Choosing moments to bound the energy of a C₁₄H₁₄ dianion with one hexagon in the Hubbard model

The neutral parent is C₁₄H₁₄, with the SMILES [CH2]C(=C)c1c(C=C)ccc(C=C)c1[CH2]. Its 14 carbons, numbered in that order, have one π orbital each, and the 14 bonds are 1–2–3, 4–5–6–7, 8–9–10–11–12, 13–14, 2–4, 4–13, 5–8 and 10–13. The Hamiltonian is H = −t Σ hᵢⱼ + U Σ nᵢ↑nᵢ↓, where hᵢⱼ = Σσ (c†ᵢσ cⱼσ + h.c.) hops along a bond. Here t = 1 and U = 3, so energies are in units of t.

E₀ is the lowest energy of this finite lattice model with 16 π electrons. Which of 12 families of constraints raise a lower bound on it most cheaply?

Bounds are rounded outwards (lower ones down, upper ones up), and in the table of candidates, shares between 1.5% and 2% are rounded down. Unless stated otherwise, gaps and percentages come from the printed numbers.

The Hückel levels are ±2.392, ±1.781, ±1.596, ±1.125, ±1, ±0.539 and 0 (twice), so 16 free electrons close a shell below a gap of 0.539, at a total of −16.87. With the interaction, the best determinant found, with Sᶻ = 1, gives E₀ ≤ −3.607, and a matrix-product state of bond dimension 200 gives E₀ ≤ −5.026. Their difference, 1.419, serves as the correlation energy.

A ground state makes the matrix ⟨A†B⟩ positive semidefinite for A, B in any list of operators, and has ⟨A†(Σnᵢ − 16)⟩ = 0, so the least ⟨H⟩ under these conditions is a lower bound. The first list has 1, cᵢσ, nᵢ, nᵢ↑nᵢ↓, cᵢ↑cᵢ↓, the spins Sᵢ and their adjoints. Averaging over spin rotations and the symmetry (1↔3) leaves 578 unknown moments, and the bound is −10.868. No state has the optimal moments found. They make atom 6 empty, single and double with probabilities p₀ = 0.000, p₁ = 1.000 and p₂ = 0.000, for which Cauchy–Schwarz limits √(⟨h₅₆⟩² + ⟨h₆₇⟩²) to √(8p₁)(√p₀ + √p₂) = 0.00, yet they have √(0.840² + 1.806²) = 1.99.

At atom 2 the equations of motion are
  [c₂↑, H] = −c₁↑ − c₃↑ − c₄↑ + 3n₂↓c₂↑,
  [n₂↓c₂↑, H] = 3n₂↓c₂↑ − (n₂↓c₁↑ − S⁻₂c₁↓ + c†₁↓c₂↑c₂↓) − (n₂↓c₃↑ − S⁻₂c₃↓ + c†₃↓c₂↑c₂↓) − (n₂↓c₄↑ − S⁻₂c₄↓ + c†₄↓c₂↑c₂↓).
They suggest some of these 12 candidates, each taken together with adjoints, spin-rotated images and i ↔ j:
- Hubbard operators: nᵢ↓cᵢ↑ on the 14 atoms
- spin-flip hops: c†ᵢ↑cⱼ↓ on the 14 bonds
- singlet pairs: cᵢ↑cⱼ↓ − cᵢ↓cⱼ↑ on the 14 bonds
- spin-dressed electrons: Sᶻᵢcⱼ↑ + S⁻ᵢcⱼ↓ on the 14 bonds
- charge-dressed electrons: nᵢcⱼ↑ on the 14 bonds
- pair-dressed holes: c†ⱼ↓cᵢ↑cᵢ↓ on the 14 bonds
- electron triples: cᵢ↑cᵢ↓cⱼ↑ on the 14 bonds
- distant spin dressings: Sᶻᵢcₖ↑ + S⁻ᵢcₖ↓ on the 19 pairs i, k two bonds apart
- distant hops: c†ᵢσ cₖσ′ on the 19 pairs i, k two bonds apart
- two-site density matrices: ρ ⪰ 0 on the 14 bonds
- three-site density matrices: ρ ⪰ 0 on the 19 connected triples
- stationarity conditions: ⟨[H, A†B]⟩ = 0, true of any eigenstate, for A and B of the form cᵢ↑ or nᵢ↓cᵢ↑

Each round tries every candidate left. The table gives the share of the remaining gap that it closes, and in brackets the moments that it adds. Of those that close at least 2% and a third of the round's largest share, the best per added moment is kept. A row ends when its family is kept, and too large means over 3500 moments. Nothing tried in round 6 reaches 2%, so we stop there. Figures for sets whose bounds aren't printed use unrounded values.

candidate | round 1 | round 2 | round 3 | round 4 | round 5 | round 6
Hubbard operators | 78% (236) | 68% (197)
spin-flip hops | 7% (328) | 18% (302) | 6% (302) | 1.8% (267) | <0.1% (231) | <0.1% (231)
singlet pairs | 32% (249) | 16% (223) | 0% (223) | <0.1% (223) | 1% (170) | 1% (170)
spin-dressed electrons | 0% (625) | 40% (586) | 50% (874)
charge-dressed electrons | 40% (625) | 16% (586) | 14% (874) | 11% (1379) | too large | too large
pair-dressed holes | 49% (595) | 24% (569) | 14% (857) | 16% (1362) | too large | too large
electron triples | 0% (394) | 1% (368) | 0% (368) | 0% (350) | 1% (244) | 1% (244)
distant spin dressings | 0% (985) | 7% (985) | 31% (1281) | too large | too large | too large
distant hops | 0% (1131) | 4% (1131) | 1.8% (1096) | 2% (1014) | too large | too large
two-site density matrices | 42% (39)
three-site density matrices | 69% (1290) | 47% (1251) | 33% (1198) | 26% (1004)
stationarity conditions | 0% (313) | 2% (300) | 8% (227) | 4% (227) | 7% (190)

round | added | moments | largest block | seconds for the kept set | E₀ ≥ | gap/correlation energy
1 | two-site density matrices | 617 | 26 | 0.2 | −8.406 | 238%
2 | Hubbard operators | 814 | 26 | 0.3 | −6.105 | 76%
3 | spin-dressed electrons | 1688 | 52 | 1.5 | −5.569 | 38%
4 | three-site density matrices | 2692 | 52 | 4.9 | −5.427 | 28%
5 | stationarity conditions | 2882 | 52 | 8.4 | −5.398 | 26%

The spin-dressed electrons work together with the two-site density matrices: they raise the bound by under 0.001 in round 1, but by 1.335 in round 2. Once the Hubbard operators are in, the gain from three-site density matrices falls from 1.593 to 0.353. Leaving one family out of the final set multiplies its gap by 1.00 (two-site density matrices), 2.2 (Hubbard operators), 1.75 (spin-dressed electrons), 1.41 (three-site density matrices) and 1.08 (stationarity conditions).

Here are some uncertified moments of the optima found, beside the symmetry-averaged trial state's. Some spin correlations are left out.

moment | round 1 | round 2 | round 5 | trial state
⟨n₁⟩ | 1.412 | 1.106 | 1.204 | 1.332
⟨n₂⟩ | 1.182 | 1.176 | 1.158 | 1.205
⟨n₄⟩ | 1.075 | 1.183 | 1.185 | 1.083
⟨n₅⟩ | 1.070 | 1.198 | 1.163 | 1.105
⟨n₆⟩ | 0.993 | 1.107 | 1.070 | 1.030
⟨n₁↑n₁↓⟩ | 0.423 | 0.142 | 0.236 | 0.352
⟨n₂↑n₂↓⟩ | 0.235 | 0.276 | 0.266 | 0.306
⟨n₄↑n₄↓⟩ | 0.095 | 0.240 | 0.264 | 0.212
⟨n₅↑n₅↓⟩ | 0.098 | 0.273 | 0.254 | 0.229
⟨n₆↑n₆↓⟩ | 0.078 | 0.204 | 0.179 | 0.150
⟨h₁₂⟩ | 1.130 | 1.135 | 1.091 | 1.104
⟨h₂₄⟩ | 1.053 | 0.851 | 0.836 | 0.782
⟨h₄₅⟩ | 0.934 | 0.885 | 0.953 | 1.142
⟨h₄,₁₃⟩ | 1.052 | 0.921 | 0.855 | 0.817
⟨h₅₆⟩ | 1.235 | 1.007 | 0.887 | 0.763
⟨S₁·S₂⟩ | – | – | −0.214 | −0.169
⟨S₂·S₄⟩ | – | – | −0.093 | −0.090
⟨S₄·S₅⟩ | – | – | −0.141 | −0.233
⟨S₄·S₁₃⟩ | – | – | −0.106 | −0.106

The mean occupations per one-electron orbital, each rounded on its own, are:

level | round 1 | round 2 | round 5 | trial state
−2.392 | 1.996 | 1.994 | 1.953 | 1.938
−1.781 | 1.972 | 1.991 | 1.935 | 1.928
−1.596 | 1.927 | 1.973 | 1.923 | 1.921
−1.125 | 1.964 | 1.895 | 1.895 | 1.894
−1.000 | 1.955 | 1.849 | 1.860 | 1.851
−0.539 | 1.959 | 1.797 | 1.839 | 1.815
0.000 | 1.959 | 1.394 | 1.538 | 1.782
0.539 | 0.157 | 0.962 | 0.754 | 0.359
1.000 | 0.015 | 0.277 | 0.198 | 0.181
1.125 | 0.047 | 0.230 | 0.224 | 0.207
1.596 | 0.043 | 0.111 | 0.148 | 0.152
1.781 | 0.025 | 0.088 | 0.118 | 0.110
2.392 | 0.021 | 0.046 | 0.075 | 0.081

With the multipliers checked in interval arithmetic, the families kept give −5.398 ≤ E₀ ≤ −5.026. For other values of U, here is the bracket with the first list and Hubbard operators, and the share of it that one more family closes. Families that would need 1800 moments or more in the original model are left out.

U | 1 | 2 | 4 | 8 | 16
E₀ ≤ | −12.424 | −8.498 | −1.941 | 8.393 | 25.955
E₀ ≥ | −12.653 | −9.261 | −3.565 | 6.071 | 23.239
spin-flip hops | 0% | 0% | 0% | 0% | 0%
singlet pairs | 0% | <0.1% | 0.2% | 0% | 0%
spin-dressed electrons | 59% | 58% | 55% | 57% | 59%
charge-dressed electrons | 32% | 25% | 24% | 29% | 39%
pair-dressed holes | 17% | 12% | 9% | 6% | 4%
electron triples | 0% | 0% | 0% | 0% | 0%
two-site density matrices | 10% | 13% | 19% | 35% | 55%
stationarity conditions | 1% | 2% | 2% | 2% | 2%